Local energies for the Bose–Hubbard model on the complete bipartite graph of 2 + 3 sites

The bonds ⟨ij⟩ are 1–3, 1–4, 1–5, 2–3, 2–4, 2–5. N bosons have H = −Σ t(bᵢ†bⱼ + bⱼ†bᵢ) + Σ U nᵢ(nᵢ − 1)/2. Enclose the lowest eigenvalue E₀ for
  (a) N = 3; t = 3; U = 2
  (b) N = 3; t = 1; U = 8 on sites 1, 2 and 12 elsewhere
  (c) N = 3; t = 1; U = −1

Bounds are rounded outwards (lower ones down, upper ones up). Percentages come from the rounded numbers as printed.

(a) Use the symmetric wavefunction ψ of the N positions, labelled by the sites' occupations. A hop from a site with n bosons then carries a factor n. No off-diagonal element is positive, so by Perron–Frobenius some ground state is nonnegative and has every symmetry. Up to the site permutations (3 4 5), (1 2) and (3 4), the amplitudes (with their weights) are ψ₁ on 30000 (2), ψ₂ on 21000 (6), ψ₃ on 20100 (18), ψ₄ on 11100 (18), ψ₅ on 10200 (18), ψ₆ on 10110 (36), ψ₇ on 00300 (3), ψ₈ on 00210 (18), ψ₉ on 00111 (6). The weight w counts the configurations that share an amplitude, times N!/Π nᵢ!. H is symmetric for the squared norm Σ wψ², and ⟨H⟩ = Σ wψ(Hψ)/Σ wψ². On the amplitudes, H acts as
  (Hψ)₁ = 6ψ₁ − 27ψ₃
  (Hψ)₂ = 2ψ₂ − 9ψ₃ − 18ψ₄
  (Hψ)₃ = −3ψ₁ − 3ψ₂ + 2ψ₃ − 6ψ₅ − 12ψ₆
  (Hψ)₄ = −6ψ₂ − 6ψ₅ − 12ψ₆
  (Hψ)₅ = −6ψ₃ − 6ψ₄ + 2ψ₅ − 3ψ₇ − 6ψ₈
  (Hψ)₆ = −6ψ₃ − 6ψ₄ − 6ψ₈ − 3ψ₉
  (Hψ)₇ = −18ψ₅ + 6ψ₇
  (Hψ)₈ = −6ψ₅ − 12ψ₆ + 2ψ₈
  (Hψ)₉ = −18ψ₆
The row sums are −21, −25, −22, −24, −19, −21, −12, −16, −18, so E₀ ≥ −25 (Gershgorin).

For any positive ψ, the lowest level is a weighted average of the entry-by-entry ratios Hψ/ψ, as the overlap of ψ with that nonnegative ground state shows. So the least ratio is a lower bound (Barta), while ⟨H⟩ is an upper bound. ψ = (5, 6, 5, 5, 4, 4, 3, 3, 4) gives Hψ = (−105, −123, −95, −108, −79, −90, −54, −66, −72), with ratios −21, −20.5, −19, −21.6, −19.75, −22.5, −18, −22, −18. The least gives E₀ ≥ −45/2 = −22.5, and ⟨H⟩ = (−1050 − 4428 − 8550 − 9720 − 5688 − 12960 − 486 − 3564 − 1728)/(50 + 216 + 450 + 450 + 288 + 576 + 27 + 162 + 96) ≤ −20.8095.

ψ = (15, 19, 15, 17, 13, 14, 9, 11, 12) gives Hψ = (−315, −403, −318, −360, −259, −294, −180, −224, −252), with ratios of about −21, −21.21, −21.2, −21.18, −19.92, −21, −20, −20.36, −21. The least gives E₀ ≥ −403/19 ≥ −21.2106, and ⟨H⟩ = (−9450 − 45942 − 85860 − 110160 − 60606 − 148176 − 4860 − 44352 − 18144)/(450 + 2166 + 4050 + 5202 + 3042 + 7056 + 243 + 2178 + 864) ≤ −20.8922.

Hence −21.2106 ≤ E₀ ≤ −20.8922, a gap of 1.5% of the trial energy's depth below the best unsymmetrized configuration (at 0). Numerically (uncertified) E₀ ≈ −20.9027, so the lower bound has 97% of the slack.

(b) Now
  (Hψ)₁ = 24ψ₁ − 9ψ₃
  (Hψ)₂ = 8ψ₂ − 3ψ₃ − 6ψ₄
  (Hψ)₃ = −ψ₁ − ψ₂ + 8ψ₃ − 2ψ₅ − 4ψ₆
  (Hψ)₄ = −2ψ₂ − 2ψ₅ − 4ψ₆
  (Hψ)₅ = −2ψ₃ − 2ψ₄ + 12ψ₅ − ψ₇ − 2ψ₈
  (Hψ)₆ = −2ψ₃ − 2ψ₄ − 2ψ₈ − ψ₉
  (Hψ)₇ = −6ψ₅ + 36ψ₇
  (Hψ)₈ = −2ψ₅ − 4ψ₆ + 12ψ₈
  (Hψ)₉ = −6ψ₆
The row sums are 15, −1, 0, −8, 5, −7, 30, 6, −6, so E₀ ≥ −8.

ψ = (1, 4, 3, 6, 2, 5, 1, 2, 6) gives Hψ = (−3, −13, −5, −32, 1, −28, 24, 0, −30), with ratios of about −3, −3.25, −1.67, −5.33, 0.5, −5.6, 24, 0, −5. The least gives E₀ ≥ −28/5 = −5.6, and ⟨H⟩ = (−6 − 312 − 270 − 3456 + 36 − 5040 + 72 − 1080)/(2 + 96 + 162 + 648 + 72 + 900 + 3 + 72 + 216) ≤ −4.6319.

ψ = (3, 11, 7, 19, 4, 16, 1, 5, 19) gives Hψ = (9, −47, −30, −94, −15, −81, 12, −12, −96), with ratios of about 3, −4.27, −4.29, −4.95, −3.75, −5.06, 12, −2.4, −5.05. The least gives E₀ ≥ −81/16 = −5.0625, and ⟨H⟩ = (54 − 3102 − 3780 − 32148 − 1080 − 46656 + 36 − 1080 − 10944)/(18 + 726 + 882 + 6498 + 288 + 9216 + 3 + 450 + 2166) ≤ −4.8747.

Hence −5.0625 ≤ E₀ ≤ −4.8747, a gap of 3.9% of the trial energy's depth below the best unsymmetrized configuration (at 0). Numerically E₀ ≈ −4.8931, so the lower bound has 90% of the slack.

(c) Now
  (Hψ)₁ = −3ψ₁ − 9ψ₃
  (Hψ)₂ = −ψ₂ − 3ψ₃ − 6ψ₄
  (Hψ)₃ = −ψ₁ − ψ₂ − ψ₃ − 2ψ₅ − 4ψ₆
  (Hψ)₄ = −2ψ₂ − 2ψ₅ − 4ψ₆
  (Hψ)₅ = −2ψ₃ − 2ψ₄ − ψ₅ − ψ₇ − 2ψ₈
  (Hψ)₆ = −2ψ₃ − 2ψ₄ − 2ψ₈ − ψ₉
  (Hψ)₇ = −6ψ₅ − 3ψ₇
  (Hψ)₈ = −2ψ₅ − 4ψ₆ − ψ₈
  (Hψ)₉ = −6ψ₆
The row sums are −12, −10, −9, −8, −8, −7, −9, −7, −6, so E₀ ≥ −12.

ψ = (5, 3, 3, 2, 2, 2, 2, 2, 2) gives Hψ = (−42, −24, −23, −18, −18, −16, −18, −14, −12), with ratios of about −8.4, −8, −7.67, −9, −9, −8, −9, −7, −6. The least gives E₀ ≥ −9, and ⟨H⟩ = (−420 − 432 − 1242 − 648 − 648 − 1152 − 108 − 504 − 144)/(50 + 54 + 162 + 72 + 72 + 144 + 12 + 72 + 24) = −2649/331 ≤ −8.0030.

ψ = (11, 7, 6, 5, 5, 4, 6, 4, 3) gives Hψ = (−87, −55, −50, −40, −41, −33, −48, −30, −24), with ratios of about −7.91, −7.86, −8.33, −8, −8.2, −8.25, −8, −7.5, −8. The least gives E₀ ≥ −25/3 ≥ −8.3334, and ⟨H⟩ = (−1914 − 2310 − 5400 − 3600 − 3690 − 4752 − 864 − 2160 − 432)/(242 + 294 + 648 + 450 + 450 + 576 + 108 + 288 + 54) ≤ −8.0778.

Hence −8.3334 ≤ E₀ ≤ −8.0778, a gap of 5.0% of the trial energy's depth below the best unsymmetrized configuration (at −3). Numerically E₀ ≈ −8.0849, so the lower bound has 97% of the slack.